A copper complex with 22 nuclei, in a field

An electron spin 1/2 has H = 500 Sᶻ + Σ A S·I (model values, MHz) with 1 × ⁶³Cu (I = 3/2, A = 60), 1 × ³⁵Cl (I = 3/2, A = 20), 8 × ³⁵Cl (I = 3/2, A = 6), 4 × ¹H (I = 1/2, A = 2) and 8 × ¹H (I = 1/2, A = −10). Bound the lowest energy E at M = Sᶻ + Σ Iᶻ = −17/2, 1/2 and 21/2.

Bounds are rounded outwards (lower ones down, upper ones up), and the pieces' minima and the coefficients in Hψ/ψ are rounded down. Gains and percentages come from the printed bounds.

A star of bonds has no sign problem, so by Perron–Frobenius each group's total spin K is maximal in the lowest state, K = (3/2, 3/2, 12, 2, 4). Give each a piece A S·K + βSᶻ − μm, with m = Sᶻ + Kᶻ. These sum to H − μM if Σβ = 500 + 4μ, and then E ≥ μM + the sum of their minima. Their lower Breit–Rabi levels are −A/4 − μm − ½√(A²(K+½)² + 2Aβm + β²), or AK/2 ± β/2 − μm in the stretched states m = ±(K+½). With μ = 0, β = (333, 112, 43, 12, 0) gives E ≥ −218.255 − 73.235 − 59.397 − 8.263 − 20.000 = −379.15 at every M.

Barta's bound is E ≥ min Hψ/ψ for any ψ > 0, with the off-diagonal elements made negative. View a group as 2K qubits with n up, and take ψ = Π zⁿ. To the diagonal energy, flip-flops add −Σ|A|z(2K − n)/2 with the electron up, and −Σ|A|n/(2z) with it down.

M = −17/2. The basis state Sᶻ = −1/2, Kᶻ = (3/2, 3/2, −5, −2, −4) gives E ≤ −(500 + 60×3/2 + 20×3/2 − 6×5 − 2×2 + 10×4)/2 = −313. With μ = −3.4 the minima are:
  A = 60, β = 219.5, at m = 1: −15 + 3.4 − ½√(120² + 26340 + 219.5²) ≥ −160.698
  A = 20, β = 72.8, at m = 1: −5 + 3.4 − ½√(40² + 2912 + 72.8²) ≥ −51.128
  A = 6, β = 211.4, at m = −13/2: −1.5 − 22.1 − ½√(75² − 16489.2 + 211.4²) ≥ −115.559
  A = 2, β = 2.3, at m = −5/2 (stretched): 2 − 1.15 − 8.5 ≥ −7.650
  A = −10, β = −19.6, at m = −7/2: 2.5 − 11.9 − ½√(45² − 1372 + 19.6²) ≥ −25.503
So E ≥ −160.698 − 51.128 − 115.559 − 7.650 − 25.503 + 28.9 = −331.638. With z = (3.1, 3.1, 1.7, 1, 1), Hψ/ψ is at least:
  electron up, Σn = 12: −366.4 + 123n₁ + 41n₂ + 8.1n₃ + 2n₄, least at (0, 0, 0, 4, 8): −358.4
  electron down, Σn = 13: −172 − 39.678n₁ − 13.226n₂ − 4.765n₃ − 2n₄, least at (3, 3, 7, 0, 0): −364.067
So E ≥ −364.067 by Barta. Diagonalizing 1257 states certifies [−320.514, −320.513], with ⟨Kᶻ⟩ ≈ (1.47, 1.46, −4.97, −2.00, −3.98).

M = 1/2. The basis state Sᶻ = −1/2, Kᶻ = (3/2, 3/2, 4, −2, −4) gives E ≤ −(500 + 60×3/2 + 20×3/2 + 6×4 − 2×2 + 10×4)/2 = −340. With μ = −2.6 the minima are:
  A = 60, β = 233, at m = 1: −15 + 2.6 − ½√(120² + 27960 + 233²) ≥ −167.843
  A = 20, β = 78, at m = 1: −5 + 2.6 − ½√(40² + 3120 + 78²) ≥ −54.372
  A = 6, β = 190.6, at m = 5/2: −1.5 + 6.5 − ½√(75² + 5718 + 190.6²) ≥ −104.169
  A = 2, β = 4, at m = −5/2 (stretched): 2 − 2 − 6.5 ≥ −6.500
  A = −10, β = −16, at m = −9/2 (stretched): −20 + 8 − 11.7 ≥ −23.700
So E ≥ −167.843 − 54.372 − 104.169 − 6.500 − 23.700 − 1.3 = −357.884. With z = (3.3, 3.3, 3.4, 1, 1), Hψ/ψ is at least:
  electron up, Σn = 21: −512.8 + 129n₁ + 43n₂ + 13.2n₃ + 2n₄, least at (0, 0, 9, 4, 8): −386
  electron down, Σn = 22: −172 − 39.091n₁ − 13.031n₂ − 3.883n₃ − 2n₄, least at (3, 3, 16, 0, 0): −390.494
So E ≥ −390.494 by Barta. Diagonalizing 1440 states certifies [−347.083, −347.082], with ⟨Kᶻ⟩ ≈ (1.48, 1.47, 4.02, −1.99, −3.98).

M = 21/2. The basis state Sᶻ = −1/2, Kᶻ = (3/2, 3/2, 12, 0, −4) gives E ≤ −(500 + 60×3/2 + 20×3/2 + 6×12 + 10×4)/2 = −366. With μ = −1 the minima are:
  A = 60, β = 331.2, at m = 1: −15 + 1 − ½√(120² + 39744 + 331.2²) ≥ −216.385
  A = 20, β = 110.8, at m = 1: −5 + 1 − ½√(40² + 4432 + 110.8²) ≥ −71.655
  A = 6, β = 42.1, at m = 23/2: −1.5 + 11.5 − ½√(75² + 5809.8 + 42.1²) ≥ −47.462
  A = 2, β = 19.5, at m = −1/2: −0.5 − 0.5 − ½√(5² − 39 + 19.5²) ≥ −10.569
  A = −10, β = −7.6, at m = −9/2 (stretched): −20 + 3.8 − 4.5 ≥ −20.700
So E ≥ −216.385 − 71.655 − 47.462 − 10.569 − 20.700 − 10.5 = −377.271. With z = (3.9, 3.9, 8.6, 28, 1), Hψ/ψ is at least:
  electron up, Σn = 31: −1067.2 + 147n₁ + 49n₂ + 28.8n₃ + 29n₄, least at (0, 0, 23, 0, 8): −404.8
  electron down, Σn = 32: −172 − 37.693n₁ − 12.565n₂ − 3.349n₃ − 1.036n₄, least at (3, 3, 24, 2, 0): −405.222
So E ≥ −405.222 by Barta. Diagonalizing 1020 states certifies [−370.5986, −370.5985], with ⟨Kᶻ⟩ ≈ (1.49, 1.50, 12.00, 0.002, −4.00).

Each bound's distance from the upper end of E's enclosure, relative to that end's gain below the basis state. The last two bounds optimize a log ψ that is quadratic in the n's:
M | gain | pieces | Barta | quadratic, lower | quadratic, upper
−17/2 | 7.513 | 148% | 580% | −323.43 (39%) | −320.486 (0.36%)
1/2 | 7.082 | 153% | 613% | −349.78 (38%) | −347.059 (0.32%)
21/2 | 4.5985 | 145% | 753% | −371.28 (15%) | −370.5980 (0.011%)